Is Seidl's plan optimal for three electrons with a softened Coulomb repulsion?

On a continuous line, the unit cells from x = 0 to 9 have constant densities ρ = A 0.95, B 0.7, C 0.35, D 0.2, E 0.2, F 0.15, G 0.15, H 0.15, J 0.15. Pairs at distance d repel with w = 1/√(d² + 6.25). V is the least mean repulsion of any plan, a joint distribution of the 3 positions with density ρ.

Bounds on V are rounded outwards (lower ones down, upper ones up), and percentages come from the printed numbers. Numbers after “at least” are rounded down, and those after “within” up, as is the constant κ.

With ∫xρ = 8.2 and ∫x²ρ = 40.90, the mean d² of a pair is at most (40.90 − 67.24/3) ≈ 18.5, which would need a fixed centre of mass. As w is falling and convex in d², V ≥ 0.603.

The running totals of ρ are 0.95, 1.65, 2, 2.2, 2.4, 2.55, 2.7, 2.85, 3. Seidl's plan puts particles where they reach t, t + 1 and t + 2, for t uniform in (0, 1), moving linearly through
t | positions | repulsion, at the unrounded positions
0 | 0, 1.07, 3 | 0.940
0.2 | 0.21, 1.36, 4 | 0.859
0.4 | 0.42, 1.64, 5 | 0.790
0.55 | 0.58, 1.86, 6 | 0.730
0.65 | 0.68, 2, 6.67 | 0.697
0.7 | 0.74, 2.14, 7 | 0.680
0.85 | 0.89, 2.57, 8 | 0.632
0.95 | 1, 2.86, 8.67 | 0.603
1 | 1.07, 3, 9 | 0.591
Integrating over t gives V ≤ 0.7539478. The plan would be optimal if w were convex in d, but w is concave below d ≈ 1.77. The tangent at d = 3.19 stays under w down to 0, and using it on that stretch makes w convex and gives V ≥ 0.7360096. The two differ because neighbours come within 1.08.

A plan on cell centres becomes a continuous one, with the same distances, when all particles slide together across their cells. This one gives V ≤ 0.7589:
probability | cells | d | repulsion, rounded
0.2 | ABD | 1, 3, 2 | 0.3714 + 0.2561 + 0.3123 = 0.9398
0.2 | ABE | 1, 4, 3 | 0.3714 + 0.2120 + 0.2561 = 0.8395
0.15 | ABF | 1, 5, 4 | 0.3714 + 0.1789 + 0.2120 = 0.7623
0.05 | ABG | 1, 6, 5 | 0.3714 + 0.1538 + 0.1789 = 0.7041
0.05 | ACG | 2, 6, 4 | 0.3123 + 0.1538 + 0.2120 = 0.6781
0.15 | ACH | 2, 7, 5 | 0.3123 + 0.1345 + 0.1789 = 0.6257
0.15 | ACJ | 2, 8, 6 | 0.3123 + 0.1193 + 0.1538 = 0.5854
0.05 | BBG | 0, 5, 5 | 0.4000 + 0.1789 + 0.1789 = 0.7578

For a lower bound, take any plan and round each coordinate up or down at random, independently and without bias, to a mesh of spacing h. That adds a variance of h²/6 on average, so if w″ ≤ κ the repulsion rises by at most κh²/6 for each pair, or κh²/2 in all. Here w″ peaks at d² = 9.375, and κ = 0.013 suffices. Whatever the plan, each cell's weight goes equally to its ends, giving node occupations m. So for any potential u on the nodes, the rounded plan costs at least the mesh bound, Σmu + min(repulsion − Σu), minimized over all their configurations. For h = 1, with an optimal u rounded:
x = 0, 1, 2, 3, 4, 5, 6, 7, 8, 9: m = 0.475, 0.825, 0.525, 0.275, 0.2, 0.175, 0.15, 0.15, 0.15, 0.075; u = 0.3543, 0.431, 0.431, 0.397, 0.2926, 0.2045, 0.1354, 0.083, 0.0403, 0
Rounded down, Σmu is 0.99243 and the minimum is −0.24254, with particles at 0, 2 and 7.

Finer meshes, with upper bounds from sliding plans across cells of side h (the best of which stands for V in gap/V), give
h | nodes | mesh bound | κh²/2, rounded up | V ≥ | V ≤ | gap/V | time
1 | 10 | 0.7498 | 0.0065 | 0.7433 | 0.7589 | 2.1% | 0.02 s
1/2 | 19 | 0.7517 | 0.0017 | 0.7500 | 0.7549 | 0.65% | 0.01 s
1/4 | 37 | 0.75274 | 0.00041 | 0.75233 | 0.75355 | 0.16% | 0.03 s
1/8 | 73 | 0.75301 | 0.00011 | 0.75290 | 0.75322 | 0.042% | 0.08 s
1/16 | 145 | 0.753069 | 0.000026 | 0.753043 | 0.753127 | 0.011% | 0.4 s
1/32 | 289 | 0.7530883 | 0.0000064 | 0.7530819 | 0.7531007 | 0.0025% | 3 s

In the finest mesh plan, particles can coincide, and the centre of mass has variance 0.66, against 0.75 in Seidl's. A particle's mean distance to its nearest neighbour, by its cell, is (uncertified)
cell | A | B | C | D | E | F | G | H | J
Seidl's plan | 1.32 | 1.24 | 1.63 | 2.29 | 3.00 | 3.75 | 4.52 | 5.14 | 5.71
mesh plan | 1.41 | 1.03 | 1.79 | 2.08 | 3.08 | 3.90 | 4.53 | 5.14 | 5.71

The best of these bounds are 0.7530819 ≤ V ≤ 0.7531007, so Seidl's plan is too high by at least 0.11%. Changing the range in w = 1/√(d² + s), and taking the better of the mesh h = 1/16 and the bounds from Seidl's plan:
s | V ≥ | V ≤ | Seidl's plan | which is
1 | 1.07132 | 1.07169 | 1.07169 | within 0.035%, but not proved optimal
2.25 | 0.946746 | 0.946991 | 0.947111 | too high by at least 0.012%
16 | 0.56894 | 0.56898 | 0.57107 | too high by at least 0.36%
56.25 | 0.355994 | 0.356002 | 0.357896 | too high by at least 0.53%